Bounds along a uniform stretch of Be₂Li⁹⁺ (isosceles triangle with apex angle 90°)

Two electrons move in the continuum around fixed nuclei: Be(1) and Be(2) are each a distance R from Li, at an angle of 90°. In atomic units Ĥ = h₁ + h₂ + 1/r₁₂ + 35.3137…/R, with h = −∇²/2 − 4/r_Be(1) − 3/r_Li − 4/r_Be(2), and the last term of Ĥ is the Coulomb energy among the centres. The point group is C2v, with Be(1) at (0, 0.71, −0.19)R, Li at (0, 0, 0.51)R and Be(2) at (0, −0.71, −0.19)R. Enclose the lowest singlet and triplet at R = 0.5, 0.8 and 1.25, and the two-electron levels between those sizes.

Bounds are rounded outwards (lower ones down, upper ones up), with a²L rounded down and the tangents' coefficients up. Gaps come from the printed numbers.

Certified lower bounds on the lowest few levels of h are:

R | 1a₁ | 1b₂ | 2a₁ | 3a₁ | 1b₁
0.5 | −22.448 | −16.649 | −12.991 | −8.781 | −10.779
0.8 | −16.701 | −14.734 | −12.059 | −8.043 | −8.818
1.25 | −12.945 | −12.650 | −10.677 | −7.116 | −6.957

The electrons' repulsion is positive, so filling those levels gives a lower bound, called bare. Bazley's bound restores part of the repulsion, by the Cauchy–Schwarz inequality 1/r₁₂ ≥ (Q r₁₂ Q)⁻¹ on a set Q of orbital pairs. Correlated Gaussians give the upper bound. If that lies below Bazley's bound ρ on the next level of the same symmetry (or a later one, if several are treated together), their residual, weighted by the inverse kinetic energy, gives a third lower bound (Temple and Lehmann). The lowest singlet has no node and so is totally symmetric, while for other spins the lower bounds are taken over every symmetry and Gaussians are tried in the likeliest. The leading configurations' weights are uncertified. These first tables omit the Coulomb energy among the centres, and give in brackets the gap to the upper bound as a share of the trial function's mean electron repulsion W.

R | lowest singlet found | W | bare | Bazley | ρ | best enclosure
0.5 | ¹A₁ (1a₁)² 99% | 2.255 | −44.896 | −42.668 (5.7%) | −33.44 | [−42.5391400, −42.5391042] (0.0016%)
0.8 | ¹A₁ (1a₁)² 97% | 1.486 | −33.402 | −31.850 (4.7%) | −27.985 | [−31.7808705, −31.7807703] (0.0067%)
1.25 | ¹A₁ (1a₁)² 69%, (1b₂)² 30% | 0.665 | −25.890 | −25.049 (3.3%) | −23.648 | [−25.027298, −25.027104] (0.029%)

R | lowest triplet found | W | bare | Bazley | ρ | best enclosure
0.5 | ³B₂ 1a₁ 1b₂ over 99% | 1.488 | −39.097 | −37.611 (2.1%) | −28.498 | [−37.5791067, −37.5790715] (0.0024%)
0.8 | ³B₂ 1a₁ 1b₂ over 99% | 1.019 | −31.435 | −30.410 (2.4%) | −25.699 | [−30.3857451, −30.3857040] (0.0040%)
1.25 | ³B₂ 1a₁ 1b₂ over 99% | 0.610 | −25.595 | −24.981 (2.6%) | −22.524 | [−24.9649085, −24.9648709] (0.0062%)

R | triplet − singlet with Bazley's bounds | with the best
0.5 | [4.9281042, 5.0889285] | [4.9599975, 4.9600685]
0.8 | [1.3707703, 1.4642960] | [1.3950252, 1.3951665]
1.25 | [0.046104, 0.0841291] | [0.0621955, 0.0624271]

Scaling lengths by R turns R²Ĥ into a kinetic energy plus R times a fixed potential, so for the total energy R²E is concave. At each size a, adding the centres' unrounded energy gives totals L ≤ E ≤ U. Chords of a²L bound R²E from below, and the trial function, of kinetic energy T, gives the tangent a²T + a(U − T)R from above. U is raised by 0.0001, which covers the rounding of T for R ≥ a/2.

a | singlet [L, U] | T | a²L | tangent | halfway to the next size
0.5 | [28.0882, 28.0885] | 16.5918 | 7.0220 | 4.1480 + 5.7484R | E(0.65) ∈ [17.67, 18.67]
0.8 | [12.3612, 12.3615] | 12.3191 | 7.9111 | 7.8843 + 0.0340R | E(1.025) ∈ [6.1, 7.6]
1.25 | [3.2236, 3.2240] | 14.6104 | 5.0368 | 22.8288 − 14.2330R | —

a | triplet [L, U] | T | a²L | tangent | halfway to the next size
0.5 | [33.0483, 33.0485] | 21.6956 | 8.2620 | 5.4239 + 5.6765R | E(0.65) ∈ [20.1, 21.6]
0.8 | [13.7563, 13.7566] | 16.1705 | 8.8040 | 10.3492 − 1.9311R | E(1.025) ∈ [6.6, 8.0]
1.25 | [3.2860, 3.2862] | 15.2836 | 5.1343 | 23.8807 − 14.9967R | —